Where Temple's bound loses for ¹Σg⁺, ³Σu⁺ and ¹Σu⁺ in LiH₂³⁺ (line, R = 2.5 bohr)

Two electrons move in the continuum around fixed nuclei: H(1), Li and H(2) lie on a line in that order, with spacing R, where R = 2.5. In atomic units Ĥ = h₁ + h₂ + 1/r₁₂, with h = −∇²/2 − 1/r_H(1) − 3/r_Li − 1/r_H(2). Energies omit the nuclear repulsion, 2·3/2.5 + 1/5 = 2.6. The point group is D∞h, of whose rotations about the z axis only multiples of 45° are used to sort the states. In each of the sectors ¹Σg⁺ (totally symmetric), ³Σu⁺ (transforming like z) and ¹Σu⁺, the levels are E₀ ≤ E₁ ≤ …, with each multiplet counted once. How is a trial function's residual spread over kinetic energy, and what does weighting it gain?

Bounds are rounded outwards (lower ones and ρ down, upper ones up), and gaps and percentages come from the printed numbers. Gaps, w and w·m are rounded up, and shares of ‖r‖² down.

Certified lower bounds on the levels of h include −5.302 (1σg), −2.122 (1σu), −2.019 (2σg), −1.468 (3σg), −1.350 (2σu) and −0.909 (3σu). Their sums bound the levels of Ĥ, as the repulsion is positive. Bazley's projection, 1/r₁₂ ≥ (Q r₁₂ Q)⁻¹ with Q spanned by the pairs of 45 orbitals, restores part of it:

sector | some low configurations without repulsion | Bazley's E₀ ≥ | Bazley's E₁ ≥
¹Σg⁺ | (1σg)² −10.604, 1σg 2σg −7.321, 1σg 3σg −6.770 | −8.995 | −6.776
³Σu⁺ | 1σg 1σu −7.424, 1σg 2σu −6.652, 1σg 3σu −6.211 | −6.871 | −6.155
¹Σu⁺ | 1σg 1σu −7.424, 1σg 2σu −6.652, 1σg 3σu −6.211 | −6.846 | −6.113

For a normalized ψ of K symmetrized correlated Gaussians, λ = ⟨Ĥ⟩ is an upper bound and r = (Ĥ − λ)ψ is the residual. If λ < ρ ≤ E₁, then (Ĥ − E₀)(Ĥ − ρ) ≥ 0, which gives Temple's E₀ ≥ λ − ‖r‖²/(ρ − λ). Even with half its kinetic energy, h is certified to stay above −10.9. So with T the electrons' kinetic energy and any s > 0, Ĥ + c ≥ (T + s)/2 for c = 21.8 + s/2. Dividing the product by Ĥ + c discounts the residual's short wavelengths, and gives the weighted bound E₀ ≥ λ − μ(ρ + c)/(ρ − λ) for a certified μ ≥ 2⟨r|(T + s)⁻¹|r⟩. Both norms are rounded up far enough to cover the rounding of λ.

Both norms come from m(t) = ⟨r|exp(−tT)|r⟩, in which kinetic energies above about 1/t are damped: ‖r‖² = m(0), and μ must be at least 2∫exp(−st)m(t)dt over t > 0. That integrand is convex, so trapezoids overestimate it, and any μ ≥ Σ w·m will do. The weight w is exp(−st) times the lengths of the intervals beside t, with 2/s for the unbounded one. Each sector's first table has m for several bases, and that sum for the largest, all rounded up. Its second compares some smaller bases' gaps with their error, estimated by the height δ of their λ above the best one.

¹Σg⁺ has ρ = −6.776, s = 5 and c = 24.3:

t | m, K = 8 | m, K = 32 | m, K = 128 | w | w·m
0 | 12.2 | 1.73 | 0.362 | 5.00×10⁻⁸ | 1.81×10⁻⁸
5×10⁻⁸ | not computed | not computed | 0.154 | 2.00×10⁻⁷ | 3.08×10⁻⁸
2×10⁻⁷ | not computed | not computed | 0.0586 | 9.50×10⁻⁷ | 5.57×10⁻⁸
1×10⁻⁶ | not computed | not computed | 0.00822 | 4.80×10⁻⁶ | 3.95×10⁻⁸
5×10⁻⁶ | not computed | 0.301 | 0.00103 | 1.90×10⁻⁵ | 1.96×10⁻⁸
2×10⁻⁵ | not computed | 0.102 | 0.000305 | 9.50×10⁻⁵ | 2.90×10⁻⁸
0.0001 | 4.39 | 0.0328 | 7.97×10⁻⁵ | 0.000480 | 3.83×10⁻⁸
0.0005 | 1.26 | 0.00846 | 2.14×10⁻⁵ | 0.00190 | 4.07×10⁻⁸
0.002 | 0.382 | 0.00255 | 6.40×10⁻⁶ | 0.00941 | 6.03×10⁻⁸
0.01 | 0.0799 | 0.000540 | 1.25×10⁻⁶ | 0.0457 | 5.72×10⁻⁸
0.05 | 0.0113 | 8.27×10⁻⁵ | 1.75×10⁻⁷ | 0.148 | 2.59×10⁻⁸
0.2 | 0.00198 | 1.04×10⁻⁵ | 2.76×10⁻⁸ | 0.203 | 5.61×10⁻⁹

The sum is at most 4.21×10⁻⁷. With μ = 4.21×10⁻⁷ and λ = −8.88096307 the gap is 4.21×10⁻⁷·17.524/2.10496307 ≤ 0.00000351, against Temple's 0.362/2.10496307 ≤ 0.172. So E₀ ∈ [−8.88096658, −8.88096307].

K | λ | δ | ‖r‖² | μ | Temple gap/δ | weighted gap/δ
1 | −8.108 | 0.773 | 40.4 | 1.35 | 39 | 23
2 | −8.689 | 0.192 | 35.9 | 0.394 | 98 | 19
4 | −8.835 | 0.0460 | 23.0 | 0.106 | 243 | 20
32 | −8.880918 | 4.51×10⁻⁵ | 1.73 | 0.000119 | 18224 | 22

³Σu⁺ has ρ = −6.155, s = 5 and c = 24.3:

t | m, K = 8 | m, K = 32 | m, K = 128 | w | w·m
0 | 10.6 | 2.59 | 0.375 | 1.00×10⁻⁶ | 3.75×10⁻⁷
1×10⁻⁶ | not computed | not computed | 0.0335 | 5.00×10⁻⁶ | 1.68×10⁻⁷
5×10⁻⁶ | not computed | not computed | 0.00632 | 1.90×10⁻⁵ | 1.21×10⁻⁷
2×10⁻⁵ | not computed | 0.588 | 0.00200 | 9.50×10⁻⁵ | 1.90×10⁻⁷
0.0001 | 5.38 | 0.127 | 0.000593 | 0.000480 | 2.85×10⁻⁷
0.0005 | 2.16 | 0.0378 | 0.000196 | 0.00190 | 3.73×10⁻⁷
0.002 | 0.637 | 0.0150 | 6.94×10⁻⁵ | 0.00941 | 6.54×10⁻⁷
0.01 | 0.215 | 0.00401 | 1.87×10⁻⁵ | 0.0457 | 8.55×10⁻⁷
0.05 | 0.0455 | 0.000640 | 3.64×10⁻⁶ | 0.148 | 5.39×10⁻⁷
0.2 | 0.00748 | 0.000123 | 4.72×10⁻⁷ | 0.203 | 9.59×10⁻⁸

The sum is at most 3.66×10⁻⁶. With μ = 3.66×10⁻⁶ and λ = −6.8652154 the gap is 3.66×10⁻⁶·18.145/0.7102154 ≤ 0.0000936, against Temple's 0.375/0.7102154 ≤ 0.529. So E₀ ∈ [−6.8653090, −6.8652154].

K | λ | δ | ‖r‖² | μ | Temple gap/δ | weighted gap/δ
2 | −6.667 | 0.198 | 23.3 | 0.333 | 230 | 60
4 | −6.799 | 0.0662 | 16.6 | 0.0961 | 389 | 41
8 | −6.847 | 0.0182 | 10.6 | 0.0319 | 842 | 46
16 | −6.8630 | 0.00222 | 5.14 | 0.00497 | 3270 | 57

¹Σu⁺ has ρ = −6.113, s = 5 and c = 24.3:

t | m, K = 8 | m, K = 32 | m, K = 128 | w | w·m
0 | 7.75 | 1.90 | 0.344 | 1.00×10⁻⁶ | 3.44×10⁻⁷
1×10⁻⁶ | not computed | not computed | 0.0297 | 5.00×10⁻⁶ | 1.49×10⁻⁷
5×10⁻⁶ | not computed | not computed | 0.00807 | 1.90×10⁻⁵ | 1.54×10⁻⁷
2×10⁻⁵ | not computed | 0.311 | 0.00261 | 9.50×10⁻⁵ | 2.48×10⁻⁷
0.0001 | not computed | 0.135 | 0.000771 | 0.000480 | 3.71×10⁻⁷
0.0005 | 0.922 | 0.0481 | 0.000194 | 0.00190 | 3.69×10⁻⁷
0.002 | 0.444 | 0.0131 | 6.54×10⁻⁵ | 0.00941 | 6.16×10⁻⁷
0.01 | 0.207 | 0.00315 | 1.80×10⁻⁵ | 0.0457 | 8.23×10⁻⁷
0.05 | 0.0454 | 0.000604 | 3.57×10⁻⁶ | 0.148 | 5.29×10⁻⁷
0.2 | 0.00550 | 0.000105 | 4.82×10⁻⁷ | 0.203 | 9.79×10⁻⁸

The sum is at most 3.71×10⁻⁶. With μ = 3.71×10⁻⁶ and λ = −6.8374230 the gap is 3.71×10⁻⁶·18.187/0.7244230 ≤ 0.0000932, against Temple's 0.344/0.7244230 ≤ 0.475. So E₀ ∈ [−6.8375162, −6.8374230].

K | λ | δ | ‖r‖² | μ | Temple gap/δ | weighted gap/δ
2 | −6.647 | 0.190 | 23.6 | 0.329 | 233 | 59
4 | −6.780 | 0.0574 | 16.7 | 0.0922 | 436 | 44
8 | −6.821 | 0.0164 | 7.75 | 0.0272 | 667 | 43

At most 2.72 m(t) of ‖r‖² can lie at kinetic energies T < 1/t, so the rest lies higher. That share is shown for the largest basis, using a lower bound on its ‖r‖². The table also gives the factors by which the error and the two norms fall as K grows, and the enclosure's width relative to the ionization energy (the ion's ground energy, from a separate trial function, less this level's upper bound: −5.300 + 8.880 = 3.580 for ¹Σg⁺, −5.300 + 6.865 = 1.565 for ³Σu⁺, −5.300 + 6.837 = 1.537 for ¹Σu⁺).

sector | share of ‖r‖² | K | δ falls by | μ by | ‖r‖² by | width | seconds for the largest basis
¹Σg⁺ | 1 − 2.72·0.00822/0.360 ≥ 93% at T > 1000000 | 2 → 32 | 4257 | 3311 | 21 | 0.000098% | 12
³Σu⁺ | 1 − 2.72·0.0335/0.374 ≥ 75% at T > 1000000 | 4 → 16 | 30 | 19 | 3.2 | 0.0060% | 11
¹Σu⁺ | 1 − 2.72·0.0297/0.343 ≥ 76% at T > 1000000 | 2 → 8 | 12 | 12 | 3.0 | 0.0061% | 11